A sum of squares for the Majorana–Hubbard model on a tree of six sites

The γᵢ are Hermitian, with γᵢγⱼ + γⱼγᵢ = 2δᵢⱼ, and act on 8 states, of both fermion parities. A string is a Hermitian product such as iγ₁γ₂, and squares to 1. Enclose the lowest eigenvalue E₀ of
  (a) H = −2iγ₁γ₂ − 2iγ₂γ₃ + 3iγ₃γ₄ − 2iγ₃γ₅ − 2iγ₅γ₆ + 2γ₁γ₂γ₃γ₄ − γ₁γ₂γ₃γ₅
  (b) H = 2iγ₁γ₂ + 3iγ₂γ₃ + iγ₃γ₄ + 2iγ₃γ₅ + 2iγ₅γ₆ + 3γ₁γ₂γ₃γ₄ + γ₁γ₂γ₃γ₅ + γ₃γ₄γ₅γ₆
  (c) H = −iγ₁γ₂ − 2iγ₂γ₃ − iγ₃γ₄ − iγ₃γ₅ − 2iγ₅γ₆ + 2γ₁γ₂γ₃γ₄ − γ₃γ₄γ₅γ₆

Bounds are rounded outwards (lower ones down, upper ones up). Unless stated otherwise, percentages come from the rounded numbers as printed.

(a) Giving each term its own lowest eigenvalue, E₀ ≥ −14. The aim is to write the energy as a constant plus squares A†A, whose means cannot be negative. Take
  A₁ = 4 − iγ₃γ₅ − 4iγ₅γ₆
    A₁² = 33 − 8iγ₃γ₅ − 32iγ₅γ₆
  A₂ = 4iγ₁γ₂ − 4iγ₂γ₃ + 6γ₁γ₃ + 6iγ₁γ₄ − 3iγ₁γ₅
    A₂†A₂ = 113 − 48iγ₂γ₃ − 48iγ₁γ₂ + 48γ₁γ₂γ₃γ₄ − 24γ₁γ₂γ₃γ₅ + 72iγ₃γ₄ − 36iγ₃γ₅
Let W = 3A₁² + 2A₂†A₂, and compare it with the energy term by term:
operator | coefficient in W | in 48H
iγ₁γ₂ | 2·(−48) = −96 | −96
iγ₂γ₃ | 2·(−48) = −96 | −96
iγ₃γ₄ | 2·72 = 144 | 144
iγ₃γ₅ | 3·(−8) + 2·(−36) = −96 | −96
iγ₅γ₆ | 3·(−32) = −96 | −96
γ₁γ₂γ₃γ₄ | 2·48 = 96 | 96
γ₁γ₂γ₃γ₅ | 2·(−24) = −48 | −48
1 | 3·33 + 2·113 = 325 | 0
So 48H = W − 325. As ⟨W⟩ ≥ 0, E₀ ≥ −325/48 ≥ −6.7709.

For an upper bound, start from the state with iγ₁γ₂ = iγ₃γ₄ = −1, iγ₅γ₆ = 1. With c = cos θ and s = sin θ, U = exp(iθG/2) has U†PU = cP + i·sPG if P anticommutes with G. Apply U in turn for
  G = iγ₂γ₄, c₁ = 3/5, s₁ = −4/5
  G = iγ₃γ₆, c₂ = 12/13, s₂ = 5/13
Only products of the fixed strings have nonzero means in the starting state, so ⟨iγ₁γ₂⟩ = −c₁ = −3/5, ⟨iγ₂γ₃⟩ = −s₁c₂ = 48/65, ⟨iγ₃γ₄⟩ = −c₁c₂ = −36/65, ⟨iγ₃γ₅⟩ = s₂ = 5/13, ⟨iγ₅γ₆⟩ = c₂ = 12/13, ⟨γ₁γ₂γ₃γ₄⟩ = −c₂ = −12/13, ⟨γ₁γ₂γ₃γ₅⟩ = c₁s₂ = 3/13. This gives ⟨H⟩ = −2·(−3/5) − 2·(48/65) + 3·(−36/65) − 2·(5/13) − 2·(12/13) + 2·(−12/13) − 3/13 = −431/65 ≤ −6.6307.

Hence −6.7709 ≤ E₀ ≤ −6.6307, a gap of 2.1% of the trial energy's depth below the spectrum's mean (at 0). Numerically (uncertified) E₀ ≈ −6.6695, so the lower bound has 72% of the slack. Of the unrounded lower bound's slack in the ground state, in shares rounded to add up, the squares in turn hold 17%, 83%.

(b) Term by term, E₀ ≥ −15. Take
  A₁ = 4iγ₃γ₅ − 2iγ₅γ₆ − 10γ₃γ₆ − 6γ₁γ₂γ₄γ₆ − 3γ₁γ₂γ₅γ₆
    A₁†A₁ = 165 + 80iγ₅γ₆ + 48iγ₁γ₂γ₃γ₄γ₅γ₆ + 40iγ₃γ₅ − 12iγ₁γ₂ + 120γ₁γ₂γ₃γ₄ + 60γ₁γ₂γ₃γ₅
  A₂ = 5iγ₃γ₅ + 4γ₂γ₅ + 4iγ₄γ₆
    A₂†A₂ = 57 + 40iγ₂γ₃ + 40γ₃γ₄γ₅γ₆
  A₃ = 2γ₁ − 2γ₃ + 4iγ₂ − γ₂γ₃γ₄ − γ₂γ₃γ₅
    A₃†A₃ = 26 + 16iγ₁γ₂ − 4γ₁γ₂γ₃γ₄ − 4γ₁γ₂γ₃γ₅ + 16iγ₂γ₃ + 8iγ₃γ₄ + 8iγ₃γ₅
Let W = A₁†A₁ + A₂†A₂ + 5A₃†A₃:
operator | in W | in 40H
iγ₁γ₂ | −12 + 5·16 = 68 | 80
iγ₂γ₃ | 40 + 5·16 = 120 | 120
iγ₃γ₄ | 5·8 = 40 | 40
iγ₃γ₅ | 40 + 5·8 = 80 | 80
iγ₅γ₆ | 80 | 80
γ₁γ₂γ₃γ₄ | 120 + 5·(−4) = 100 | 120
γ₁γ₂γ₃γ₅ | 60 + 5·(−4) = 40 | 40
γ₃γ₄γ₅γ₆ | 40 | 40
iγ₁γ₂γ₃γ₄γ₅γ₆ | 48 | 0
1 | 165 + 57 + 5·26 = 352 | 0
So 40H = W − 352 + 12iγ₁γ₂ + 20γ₁γ₂γ₃γ₄ − 48iγ₁γ₂γ₃γ₄γ₅γ₆. As ⟨W⟩ ≥ 0 and no string's mean exceeds 1 in size, E₀ ≥ (−352 − 12 − 20 − 48)/40 = −54/5 = −10.8.

For an upper bound, start from the state with iγ₂γ₃ = iγ₁γ₄ = iγ₅γ₆ = −1. Apply U in turn for
  G = iγ₁γ₃, c₁ = 3/5, s₁ = 4/5
  G = iγ₄γ₅, c₂ = 12/13, s₂ = 5/13
Then ⟨iγ₁γ₂⟩ = ⟨γ₃γ₄γ₅γ₆⟩ = −s₁ = −4/5, ⟨iγ₂γ₃⟩ = −c₁ = −3/5, ⟨iγ₃γ₄⟩ = −s₁c₂ = −48/65, ⟨iγ₃γ₅⟩ = −s₁s₂ = −4/13, ⟨iγ₅γ₆⟩ = ⟨γ₁γ₂γ₃γ₄⟩ = −c₂ = −12/13, ⟨γ₁γ₂γ₃γ₅⟩ = −s₂ = −5/13. This gives ⟨H⟩ = 2·(−4/5) + 3·(−3/5) − 48/65 + 2·(−4/13) + 2·(−12/13) + 3·(−12/13) − 5/13 − 4/5 = −686/65 ≤ −10.5538.

Hence −10.8 ≤ E₀ ≤ −10.5538, a gap of 2.3% of the trial energy's depth below the spectrum's mean (at 0). Numerically E₀ ≈ −10.6057, so the lower bound has 79% of the slack. The squares hold 17%, 23%, 11%, and the leftover terms 49%.

(c) Term by term, E₀ ≥ −10. Take
  A₁ = 1 − 6iγ₃γ₅ + 2γ₂γ₅ − γ₄γ₅ − 2γ₃γ₆ − 2iγ₁γ₂γ₄γ₅
    A₁†A₁ = 50 − 12iγ₃γ₅ − 24iγ₂γ₃ − 12iγ₃γ₄ − 24iγ₅γ₆ + 24γ₁γ₂γ₃γ₄ − 8γ₂γ₃γ₅γ₆ + 8iγ₁γ₄ − 4γ₃γ₄γ₅γ₆ + 4iγ₁γ₂ − 8iγ₁γ₂γ₃γ₄γ₅γ₆
  A₂ = 2iγ₂γ₃ − 2iγ₃γ₄ − 2iγ₅γ₆ − γ₁γ₂γ₃γ₄ − 3γ₁γ₃
    A₂†A₂ = 22 + 8γ₂γ₃γ₅γ₆ − 8iγ₁γ₄ − 16iγ₁γ₂ − 8γ₃γ₄γ₅γ₆ + 4iγ₁γ₂γ₃γ₄γ₅γ₆
Let W = A₁†A₁ + A₂†A₂:
operator | in W | in 12H
iγ₁γ₂ | 4 − 16 = −12 | −12
iγ₂γ₃ | −24 | −24
iγ₃γ₄ | −12 | −12
iγ₃γ₅ | −12 | −12
iγ₅γ₆ | −24 | −24
γ₁γ₂γ₃γ₄ | 24 | 24
γ₃γ₄γ₅γ₆ | −4 − 8 = −12 | −12
γ₂γ₃γ₅γ₆ | −8 + 8 = 0 | 0
iγ₁γ₄ | 8 − 8 = 0 | 0
iγ₁γ₂γ₃γ₄γ₅γ₆ | −8 + 4 = −4 | 0
1 | 50 + 22 = 72 | 0
So 12H = W − 72 + 4iγ₁γ₂γ₃γ₄γ₅γ₆. Thus E₀ ≥ (−72 − 4)/12 = −19/3 ≥ −6.3334.

For an upper bound, start from the state with iγ₂γ₃ = iγ₁γ₄ = iγ₅γ₆ = 1. Apply U in turn for
  G = iγ₂γ₄, c₁ = 15/17, s₁ = −8/17
  G = iγ₃γ₆, c₂ = 40/41, s₂ = 9/41
Then ⟨iγ₁γ₂⟩ = −s₁ = 8/17, ⟨iγ₂γ₃⟩ = c₁c₂ = 600/697, ⟨iγ₃γ₄⟩ = −s₁c₂ = 320/697, ⟨iγ₃γ₅⟩ = s₂ = 9/41, ⟨iγ₅γ₆⟩ = c₂ = 40/41, ⟨γ₁γ₂γ₃γ₄⟩ = −c₂ = −40/41, ⟨γ₃γ₄γ₅γ₆⟩ = s₁ = −8/17. This gives ⟨H⟩ = −8/17 − 2·(600/697) − 320/697 − 9/41 − 2·(40/41) + 2·(−40/41) + 8/17 = −4393/697 ≤ −6.3027.

Hence −6.3334 ≤ E₀ ≤ −6.3027, a gap of 0.49% of the trial energy's depth below the spectrum's mean (at 0). Numerically E₀ ≈ −6.3157, so the lower bound has 58% of the slack. The squares hold 47%, 53%, and the leftover terms 0%.